Two protons and three neutrons in the 0d5/2 shell with pairing and a quadrupole force: bounds on the lowest I = 5/2, T = 1/2 level

Two protons and three neutrons occupy one j = 5/2 orbit, a finite basis of 12 states, as in the simplest model of ²¹Ne on a ¹⁶O core. In MeV,
H = −3 n₀ − 0.66 n₁ − 0.1 n₂ + 0.41 n₃ + 0.5 n₄ − 0.36 n₅,
where n_J counts the pairs of angular momentum J = 0, …, 5 (isospin 1 for even J, 0 for odd). The pair energies are those of a quadrupole–quadrupole attraction, rounded, with a further 2 MeV of attraction for J = 0. Bound E, the lowest of the four levels with total spin I = 5/2 and isospin T = 1/2.

Bounds are rounded outwards (lower ones down, upper ones up), and the certificate's collected terms down. Gaps and percentages come from the printed numbers.

⟨H⟩ depends only on the mean n_J ≥ 0, so minimizing it under any conditions that every state obeys bounds E from below. There are 5·4/2 = 10 pairs, so E ≥ 10·(−3) = −30. Written as a sum over pairs, T² fixes Y = n₀ + n₂ + n₄ at T(T + 1)/2 + 3·5·3/8 = 6. Likewise I² fixes X = 2 n₁ + 6 n₂ + 12 n₃ + 20 n₄ + 30 n₅ at I(I + 1) + 5·3·j(j + 1) = 35/4 + 525/4 = 140. These sum rules give −15.94, at n₀ = 5, n₄ = 1 and n₅ = 4.

The square of the rank-k multipole operator (k = 2, …, 5) can't be negative. Recoupled into pairs, it is G_k = 5 + 2 Σ R_k(J) n_J ≥ 0, with R_k(J) = −6(−1)^J{5/2 5/2 J; 5/2 5/2 k} (a 6j symbol). The isovector one (k ≥ 1) is G′_k = 15 + 2 (Σ_(J even) − 3 Σ_(J odd)) R_k(J) n_J ≥ 0. The SO(5) quasi-spin Casimir gives n₀ = [(5 − v)(13 − v)/4 + t(t + 1) − 3/4]/6 at seniority v and reduced isospin t. State counting allows (v, t) = (1, 1/2), (3, 1/2) and (5, 1/2), with n₀ = 2, 5/6 and 0, so n₀ ≤ 2.

Of these 10 inequalities the minimum violates four. Each step imposes the violated one that raises the bound most. Bounds come from the unrounded minima.
1. Imposing n₀ ≤ 2 gives E ≥ −7.89, at n₀ = 2, n₁ = 1/7, n₂ = 4 and n₅ = 27/7. In its place, G₅ (which was −5.0) would give −10.38, G′₁ (which was −12) would give −11.68 and G₃ (which was −5.0) would give −12.28.
2. G′₁ = 15 − (70 n₀ − 186 n₁ + 46 n₂ − 66 n₃ − 10 n₄ + 150 n₅)/35 is −10.0 there. Imposing G′₁ ≥ 0 gives E ≥ −7.18, at n₀ = 2, n₁ ≈ 0.9263, n₂ ≈ 2.433, n₄ ≈ 1.567 and n₅ ≈ 3.074. In its place, G₅ (which was −1.6) would give −7.35.
Now all 10 hold. For a certificate, subtract the conditions with rounded multipliers, collect terms, and give all 10 pairs the lowest coefficient:
H ≥ H − 2.643 (2 − n₀) − 0.07031 G′₁ − 0.8868 (Y − 6) − 0.03482 (X − 140)
≥ 3.8549 − 1.1032 n₀ − 1.1033 n₁ − 1.1034 n₂ − 0.1405 n₃ − 1.1033 n₄ − 1.1033 n₅
≥ 3.8549 − 10·1.1034 ≥ −7.18.
Leaving out one group at a time, the linear program falls to −8.48 without seniority and to −7.35 without the G′_k, and can spare the even-rank G_k or the odd-rank G_k.

Trial states in this sector bound E from above. The one of seniority 1, with n_J ≈ 2.00, 0.57, 1.43, 1.33, 2.57, 2.10, gives E ≤ −5.44. One of greatest G₂, with n_J ≈ 1.61, 0.97, 2.24, 0.51, 2.15, 2.52, gives E ≤ −5.32. The best I = 5/2, T = 1/2 vector in 28 determinants (10 ms), with n_J ≈ 1.92, 0.77, 1.73, 0.89, 2.35, 2.34, gives E ≤ −5.72. The best vector's excess of 1.46 MeV over −7.18 comes from the certificate's terms (multiplier times value in the unrounded state), led by 0.9629·0.889 for n₃ (59%), 0.07031·5.27 for G′₁ (25%) and 2.643·0.0844 for (2 − n₀) (15%). The other 1% is rounding and smaller terms.

For O of the form a†a†a† (T1) or a†a†a (T2), the three-body terms of O†O + OO† ≥ 0 cancel, which leaves 25 matrix conditions on the n_J, of size ≤ 6. Step 2 violates ten, above all T2 at rank 7/2 and isospin 1/2. That one implies −77 n₀ + 230 n₁ − 23 n₂ + 186 n₃ + 36 n₄ − 55 n₅ ≥ 0, where step 2 has −110, and this cut alone gives −6.94. With all 25, a minimum (uncertified) has n_J ≈ 2.00, 0.95, 1.95, 0.34, 2.05, 2.71.
conditions | E ≥ | gap | time
sum rules | −15.94 | 184% | <1 ms
linear program | −7.18 | 26% | 1 ms
+ T1 | −6.97 | 23% | 20 ms
+ T2 | −6.63 | 16% | 40 ms
Gaps to the upper bound are shares of the 5.54 MeV of binding below −0.18, the mean energy of all T = 1/2 states. So −6.63 ≤ E ≤ −5.72 MeV, with the lower bound from the T2 row, whose own certificate isn't printed.

Nearby spins have these numbers of levels, two lower bounds and upper bound.
I | levels | linear program | + T1, T2 | E ≤
1/2 | 2 | −4.38 | −3.85 | −2.15
3/2 | 3 | −5.59 | −5.17 | −4.58
5/2 | 4 | −7.18 | −6.63 | −5.72
7/2 | 4 | −3.86 | −3.30 | −2.22
9/2 | 4 | −4.86 | −4.35 | −3.29
11/2 | 3 | −3.16 | −2.58 | −1.54
13/2 | 2 | −2.71 | −2.04 | −1.53
15/2 | 1 | 0.02 | 0.82 | 1.61
The lowest T = 1/2 level lies at or below −5.72. Run on all 9 possible spins, listed or not, the linear program proves that it has I = 5/2, the least bound among the rest being −5.59 at I = 3/2.